Ground-state conditions on ⟨ZZ⟩ for the transverse-field Ising ferromagnet on the pendant-spin rutile net, J = (−1, −1, −1, −1), h = 3.5

Spins 1/2 with Pauli matrices X, Y, Z sit on the infinite rutile net with one extra site hanging from every site. Its 3D cell has twelve sites (A1, A2, B1 to B4, C1, C2, D1 to D4), and B1(1,−1,0) is B1 shifted by (1,−1,0) cells. Each cell's 18 bonds form four symmetry classes:
class 1, J₁ = −1: A1–B3, A1–B4, A2–B1(1,−1,0), A2–B2 (making three-site paths)
class 2, J₂ = −1: A1–B1, A1–B1(0,0,−1), A1–B2, A1–B2(0,0,−1), A2–B3(0,−1,0), A2–B3(0,−1,1), A2–B4(1,0,0), A2–B4(1,0,1) (making one-dimensional strands)
class 3, J₃ = −1: A1–C1, A2–C2 (to the pendant sites, making dimers)
class 4, J₄ = −1: B1–D1, B2–D2, B3–D3, B4–D4 (to the pendant sites, making dimers)
H = Σ J ZᵢZⱼ − h Σ Xᵢ counts each bond once, with h = 3.5. Bound z₄, the mean of ⟨ZZ⟩ over the class-4 bonds, from both sides, for every periodic state that has the least energy per site, e.

Bounds and ranges are rounded outwards (lower ends down, upper ends up). Widths and percentages come from the printed numbers.

Let z₁, z₂, z₃, z₄ be the means of ⟨ZZ⟩ over each class and x(A), x(B), x(C), x(D) those of ⟨X⟩ over each letter's sites. Then e = −(1/3)z₁ − (2/3)z₂ − (1/6)z₃ − (1/3)z₄ − (7/12)x(A) − (7/6)x(B) − (7/12)x(C) − (7/6)x(D). A ground state is stationary, ⟨[H, O]⟩ = 0 for any local O. It is also stable, ⟨P†[H, P]⟩ ≥ 0, as no local operator P can lower its energy (Bratteli–Kishimoto–Robinson). Both conditions are linear in the state, so they survive averaging over symmetries.

Call B1 site 0 and its neighbours A2(−1,1,0), A1, A1(0,0,1), D1 sites 1 to 4. Then
  [H, Z₀]/2i = 3.5 Y₀
  [H, Y₀]/2i = −3.5 Z₀ + X₀Z₁ + X₀Z₂ + X₀Z₃ + X₀Z₄
For P = aZ₀ + ibY₀, stability reads a²(3.5 x(B)) + 2ab(3.5) + b²(3.5 x(B) + z₁ + 2z₂ + z₄) ≥ 0 for all real a and b. So x(B) > 0 and, since |⟨ZZ⟩| ≤ 1, the determinant gives 3.5 x(B)² + 4x(B) ≥ 3.5. That alone proves x(B) ≥ 0.580.
Stationarity of Y₀Z₁, with equivalent strings merged, is
  x(B) + 3.5 ⟨Y₀Y₁⟩ − 3.5 z₁ + 2⟨X₀Z₁Z₂⟩ + ⟨X₀Z₁Z₄⟩ = 0.

Any state bounds e from above. These repeat a unit along the given cell vectors, perhaps with commuting or disjoint gates on top, so that interval arithmetic can evaluate them on the infinite lattice.
optimized unit | repeated by | e ≤
twelve unentangled spins | (1,0,0) (0,1,0) (0,0,1) | −3.5518
twelve spins with 18 commuting gates exp(−iθSᶻSᶻ), one a bond, in local axes | (1,0,0) (0,1,0) (0,0,1) | −3.6050
two 12-site clusters | (1,0,0) (0,1,1) (0,1,−1) | −3.5881
one 16-site and one 8-site cluster joined by three 4-site gates | (1,0,0) (0,1,0) (0,0,2) | −3.6047

The matrix ⟨P†Q⟩ over any list of operators is positive semidefinite in every state. A ground state averaged over symmetries keeps its energy, so entries can be equated under translations and 16 point operations, and many vanish or coincide by spin symmetries and time reversal. Optimizing over the remaining entries, or moments, is a semidefinite program, whose dual certificate is verified in interval arithmetic. Lists are centred on A1, B1, C1 and D1, with 1 included, and reach is the sum of an operator's sites' distances from the centre, in bonds. This positivity uses X, Y, Z to reach 2 (72+66+24+15); H's own bond strings to reach 3 (25+22+7+4); other Pauli strings on bonds to reach 1 (56+32+8+8). Stability uses X, Y, Z to reach 1 (24+15+6+6); bond strings to reach 1 (63+36+9+9). The equations come from those short products O of two listed operators whose commutator needs no new moment. Each row minimizes and maximizes z₄, and also e where no trial energy is assumed.
row | constraints | moments | equations | z₄ | width, of the possible 2 | e | seconds for z₄
1 | positivity, and e at most the unentangled state's | 840 | 0 | −0.112 to 0.426 | 27% | ≥ −3.6288 | 1
2 | positivity, and e at most the best trial state's | 840 | 0 | 0.009 to 0.309 | 15% | ≥ −3.6288 | 2
3 | positivity and stationarity, with no trial state | 840 | 38 | −1.000 to 1.000 | 100% | −3.6281 to 3.6281 | 1
4 | row 3, and stability for P on one site | 840 | 38 | 0.128 to 0.187 | 3.0% | −3.6281 to −3.5053 | 1
5 | row 3, and stability for sums of one-site operators | 840 | 38 | 0.145 to 0.171 | 1.3% | −3.6281 to −3.5836 | 1
6 | row 5, with bond strings in those sums | 1128 | 89 | 0.145 to 0.162 | 0.85% | −3.6279 to −3.6033 | 4
7 | row 6 without stationarity | 1128 | 0 | 0.145 to 0.166 | 1.1% | −3.6283 to −3.6006 | 2
8 | row 6, and e at most the best trial state's | 1128 | 89 | 0.145 to 0.162 | 0.85% | ≥ −3.6279 | 3
9 | row 8 with longer lists | 3507 | 444 | 0.146 to 0.161* | 0.75% | ≥ −3.6200 | 93

A * marks a valid bound from a solve that stopped short. Row 9 takes X, Y, Z to reach 3 (216+165+72+66) for positivity and X, Y, Z to reach 2 (72+66+24+15) for stability. The trial energy alone (row 2) leaves a window of 0.3, stability and stationarity alone (row 6) leave 0.017, and together (row 8) they leave 0.017. With no wavefunction at all, the conditions prove e ≤ −3.6033, which beats the unentangled state but not the best one.

The rows' certificates aren't printed. Row 9 gives the best lower bound on e, and a trial state the best upper one. So −3.6200 ≤ e ≤ −3.6050, which is 0.0532 to 0.0682 below the unentangled state's −3.5518. Quantum Monte Carlo on 1152 sites at temperature 1/10 gives an uncertified −3.6131 ± 0.0007.
The result is 0.146 ≤ z₄ ≤ 0.161, from row 9. The unentangled state has 0.083, which is ruled out, and the best trial state has 0.142, which is ruled out. Row 8 also bounds other symmetry-averaged means:
mean | proved range
z₁ | 0.129 to 0.319
z₂ | 0.137 to 0.320
z₃ | 0.149 to 0.178
ZZ on A1–D3 (2 steps apart) | 0.027 to 0.083
ZZ on A1–D1 (2 steps apart) | 0.029 to 0.083
ZZ on A1–B3(−1,0,0) (3 steps apart) | −0.082 to 0.290

At other fields, row 6 needs no trial state to give:
h | z₄ | e | width of e's range, relative to its lower end
0.5 | 0.730 to 0.886 | −1.5730 to −0.7771 | 51%
1.5 | 0.343 to 0.492 | −2.0417 to −1.6844 | 18%
2.5 | 0.206 to 0.273 | −2.7536 to −2.6353 | 4.3%
4.5 | 0.112 to 0.115 | −4.5891 to −4.5830 | 0.13%
5.5 | 0.091 to 0.093 | −5.5707 to −5.5683 | 0.043%
7.5 | 0.066 to 0.068 | −7.5508 to −7.5501 | 0.0093%